Free energy of the spin-½ Kitaev–Heisenberg model on the martini lattice at T = 12

The infinite martini lattice has sites A, B, C and D in each cell (x,y). With a bare letter meaning cell 0, the bonds of type 1 are the translates of A–B and C–D; those of type 2 are the translates of A–C and B–D(−1,0); those of type 3 are the translates of A–D(0,−1) and B–C. Each site has Pauli matrices X, Y, Z, and H is the sum of −5 XᵢXⱼ − YᵢYⱼ − ZᵢZⱼ over bonds of type 1, −XᵢXⱼ − 5 YᵢYⱼ − ZᵢZⱼ over bonds of type 2 and −XᵢXⱼ − YᵢYⱼ − 5 ZᵢZⱼ over bonds of type 3. Bound f = −T ln tr e^(−H/T) per site.

Bounds are rounded outwards (lower ones down, upper ones up). Gaps and their scale Δ come from the printed numbers, and Δ is rounded up.

Cover the lattice with copies of a tile of N sites. The product of their Gibbs states gives Nf ≤ −T ln tr e^(−H_tile/T) + ⟨cut bonds⟩ (Gibbs–Bogoliubov). For a lower bound, put bonds related by H's symmetries in one class, and divide each coupling in the tile by the share of its class that the tiles keep. H is then the mean of that tiling's symmetric images, and as f is concave in H, Nf is at least the scaled tile's free energy.

The tile 1 = A, 2 = B, 3 = C, 4 = D has these levels.
even number of ↓: the characteristic polynomial has the factor E⁴ − 116E² + 2752, and the levels are 1 − √201, −12, −9.096, −5.767, 5.767, 9.096, 10, 1 + √201
odd number of ↓: the characteristic polynomial has the factor E⁴ − 116E² + 2752, and the levels are −1 − 3√17, 1 − 3√17, −9.096, −5.767, 5.767, 9.096, −1 + 3√17, 1 + 3√17
With them unrounded, the trace is e^(1.11) + e^(1.10) + e^(1) + e^(0.95) + 2e^(0.76) + … ≈ 22.452, and the cut bonds average zero, so f ≤ −9.3341. Scaling 3–4 by 3 makes the trace e^(1.90) + e^(1.89) + e^(1.69) + e^(1.64) + 2e^(1.24) + … ≈ 37.665, so f ≥ −10.8862.

These are the bounds from the most compact tiles found, with times that leave out that search.
N | bonds kept | f ≥ | f ≤ | time
4 | 4 of 6 | −10.8862 | −9.3341 | 0.01 s
8 | 9 of 12 | −10.3633 | −9.4498 | 0.03 s

Now order the sites by y, then x, then letter. Give each a shield, a few earlier sites, and let h be its bonds to earlier sites. By strong subadditivity, f is at least the mean over sites of ⟨h⟩ − T[S(site and shield) − S(shield)]. Each term alone is at least −T ln λmax(R), where R is e^(−h/T) traced over the site.
A has the earlier neighbour D(0,−1), and R = 2.185. Its shield then grows by D(−1,0), D(1,−1), D(2,−1), D(3,−1).
B has the earlier neighbours A, D(−1,0), and R has eigenvalues 2.240, 2.388 (×2), 2.493. Its shield then grows by D(1,−1), D(2,−1), D(3,−1).
C has the earlier neighbours B, A, and R has eigenvalues 2.240, 2.388 (×2), 2.493. Its shield then grows by D(1,−1), D(−1,0), D(2,−1).
D has the earlier neighbour C, and R = 2.185. Its shield then grows by D(1,−1), D(−1,0), D(2,−1), D(3,−1).
So −3 ln(2.185 × 2.493 × 2.493 × 2.185) gives f ≥ −10.18. The Markov entropy decomposition instead minimizes that mean over density matrices that agree wherever their images under H's symmetries overlap, with shields grown to k sites. Its gap to the best tiling's f ≤ −9.4498 is given relative to Δ = 1.55, the most that the best lower bound lets f lie below −T ln 2.
k | unknown averages | f ≥ | gap/Δ | time
1 | 7 | −9.8964 | 29% | 0.09 s
2 | 12 | −9.8777 | 28% | 0.1 s
3 | 69 | −9.8775 | 28% | 0.2 s
4 | 336 | −9.8634 | 27% | 0.6 s
5 | 1683 | −9.8634 | 27% | 9 s

These are some uncertified averages in the density matrices that attain those bounds, with a dash where none of them holds the sites.
average | k = 1 | k = 2 | k = 5
⟨XX⟩ on A, B | 0.347 | 0.348 | 0.341
⟨YY⟩ on A, B | 0.086 | 0.069 | 0.069
⟨XX⟩ on C, D | 0.382 | 0.382 | 0.375
⟨YY⟩ on C, D | 0.059 | 0.050 | 0.050
⟨XX⟩ on A, D(−1,0) | 0.143 | 0.026 | 0.025
⟨XX⟩ on D(0,−1), D(−1,0) | – | 0.024 | 0.002
⟨XX⟩ on C, D(1,−1) | – | 0.062 | 0.001

For comparison, the high-temperature series −T ln 2 − (81/4)T⁻¹ + (15/4)T⁻² + (3441/8)T⁻³ is no bound. It is set beside the bounds on f here.
T | k = 3 ≥ | tiles ≤ | series
48 | −33.690 | −33.584 | −33.687
24 | −17.459 | −17.247 | −17.442
12 | −9.878 | −9.449 | −9.730
6 | −6.832 | −5.988 | −5.438
3 | −5.917 | −4.533 | 7.518